Energy bounds for the spin-½ Heisenberg chain with bonds from the substitution A → AB, B → BAA

An infinite chain has spins Sₙ of length ½ (ħ = 1). A bond of type A adds 0.5 Sₙ·Sₙ₊₁ to H, and one of type B adds Sₙ·Sₙ₊₁. The letters are those of the infinite word that A → AB, B → BAA generates. Bound the ground-state energy per site, e.

Bounds are rounded outwards (lower ones down, upper ones up). Gaps come from the printed bounds.

The word begins ABBAABAAABABBAAABABABBAA. The letter counts transform by [[1, 2], [1, 1]], with leading eigenvalue 1 + √2, so A and B have frequencies 2 − √2 and −1 + √2. Counting longer words in the substituted ones gives theirs likewise. Share each term equally among the windows of three spins that hold it. H is the sum of the windows' operators, so e is at least the mean of their lowest levels.

bonds | frequency | operator | lowest level
AA | (2 − √2)/2 | 0.25 S₁·S₂ + 0.25 S₂·S₃ | −0.25
AB | (2 − √2)/2 | 0.25 S₁·S₂ + 0.5 S₂·S₃ | −(3 + 2√3)/16 ≈ −0.4040
BA | (2 − √2)/2 | 0.5 S₁·S₂ + 0.25 S₂·S₃ | −(3 + 2√3)/16 ≈ −0.4040
BB | (−4 + 3√2)/2 | 0.5 S₁·S₂ + 0.5 S₂·S₃ | −0.5

So e ≥ −0.3706.

On four spins equal shares give −0.3885. Shares may depend on the word, if they still add up along the chain. These optimized and rounded ones do better:

bonds | frequency | operator | lowest level
AAA | (−4 + 3√2)/2 | 0.1 S₁·S₂ + 0.3 S₂·S₃ + 0.1 S₃·S₄ | −(5 + 2√7)/40 ≈ −0.2573
AAB | 3 − 2√2 | 0.1 S₁·S₂ + 0.2 S₂·S₃ + 0.1 S₃·S₄ | −0.2
ABA | 3 − 2√2 | 0.2 S₁·S₂ + 0.8 S₂·S₃ + 0.2 S₃·S₄ | −(3 + 2√3)/10 ≈ −0.6464
ABB | (−4 + 3√2)/2 | 0.2 S₁·S₂ + 0.5 S₂·S₃ + 0.4 S₃·S₄ | −(11 + 2√31)/40 ≈ −0.5534
BAA | 3 − 2√2 | 0.1 S₁·S₂ + 0.2 S₂·S₃ + 0.1 S₃·S₄ | −0.2
BAB | (−4 + 3√2)/2 | 0.1 S₁·S₂ + 0.1 S₂·S₃ + 0.1 S₃·S₄ | −(3 + 2√3)/40 ≈ −0.1616
BBA | (−4 + 3√2)/2 | 0.4 S₁·S₂ + 0.5 S₂·S₃ + 0.2 S₃·S₄ | −(11 + 2√31)/40 ≈ −0.5534

So e ≥ −0.3647.

On five spins equal shares give −0.3563. These optimized and rounded ones do better:

bonds | frequency | operator | lowest level
AAAB | (−4 + 3√2)/2 | 0.08 S₁·S₂ + 0.2 S₂·S₃ + 0.12 S₃·S₄ + 0.06 S₄·S₅ | −0.2194
AABA | (−4 + 3√2)/2 | 0.12 S₁·S₂ + 0.28 S₂·S₃ + 0.64 S₃·S₄ + 0.2 S₄·S₅ | −0.6137
AABB | (10 − 7√2)/2 | 0.12 S₁·S₂ + 0.24 S₂·S₃ + 0.38 S₃·S₄ + 0.28 S₄·S₅ | −0.4816
ABAA | (10 − 7√2)/2 | 0.06 S₁·S₂ + 0.28 S₂·S₃ + 0.16 S₃·S₄ + 0.1 S₄·S₅ | −0.3039
ABAB | (−4 + 3√2)/2 | 0.06 S₁·S₂ + 0.16 S₂·S₃ + 0.04 S₃·S₄ + 0.02 S₄·S₅ | −0.1431
ABBA | (−4 + 3√2)/2 | 0.1 S₁·S₂ + 0.34 S₂·S₃ + 0.34 S₃·S₄ + 0.12 S₄·S₅ | −0.4237
BAAA | (−4 + 3√2)/2 | 0.02 S₁·S₂ + 0.06 S₂·S₃ + 0.08 S₃·S₄ + 0.04 S₄·S₅ | −0.0941
BAAB | (10 − 7√2)/2 | 0.02 S₁·S₂ + 0.02 S₂·S₃ + 0.06 S₃·S₄ + 0.06 S₄·S₅ | −0.0778
BABA | (10 − 7√2)/2 | 0.14 S₁·S₂ + 0.2 S₂·S₃ + 0.68 S₃·S₄ + 0.2 S₄·S₅ | −0.6402
BABB | −7 + 5√2 | 0.14 S₁·S₂ + 0.16 S₂·S₃ + 0.42 S₃·S₄ + 0.28 S₄·S₅ | −0.4834
BBAA | (−4 + 3√2)/2 | 0.22 S₁·S₂ + 0.36 S₂·S₃ + 0.24 S₃·S₄ + 0.1 S₄·S₅ | −0.4329

So e ≥ −0.3437.

From above, cut the chain into blocks in symmetrized ground states, so that cut bonds average to zero. For example, open blocks have ground energies −0.375 for A, −0.750 for B, −0.808 for AAA, −1.161 for AAB, −1.000 for ABA, −1.286 for ABB and −1.526 for BAB. Optimized cuts give e ≤ −0.291 for blocks of up to 2 spins, −0.317 for 4, −0.322 for 6, −0.3251 for 8, −0.3270 for 10, −0.3276 for 12 and −0.3283 for 14. With up to six, the main blocks are BABBA (25% of the spins), BBAAB (18%) and BBAA (15%). After 8 substitutions A and B become blocks of 985 and 1393 spins that tile the chain with the frequencies of A and B. On them, matrix-product states of bond dimension 16 have energies of at most −326.42 and −461.77, so the mean energy over the mean length gives e ≤ −0.3314.

In the optimized lower bounds below, each window may pass to the next any operator on their common spins, which can beat the shares printed above. A gap is the distance to −0.3314, as a fraction of |e| ≈ 0.3314.

spins | words | equal shares | gap | optimized | gap | time
3 | 4 | −0.3706 | 12% | −0.3706 | 12% | 0.07 s
4 | 7 | −0.3885 | 17% | −0.364 | 9.8% | 0.2 s
5 | 11 | −0.3563 | 7.5% | −0.343 | 3.5% | 0.5 s
6 | 15 | −0.363 | 9.5% | −0.342 | 3.2% | 0.9 s
7 | 18 | −0.350 | 5.6% | −0.3362 | 1.4% | 2 s
8 | 22 | −0.353 | 6.5% | −0.3350 | 1.1% | 13 s

Hence −0.3350 ≤ e ≤ −0.3314. The lower bound comes from the optimized windows of eight spins in this table, by a separate certificate that is not printed.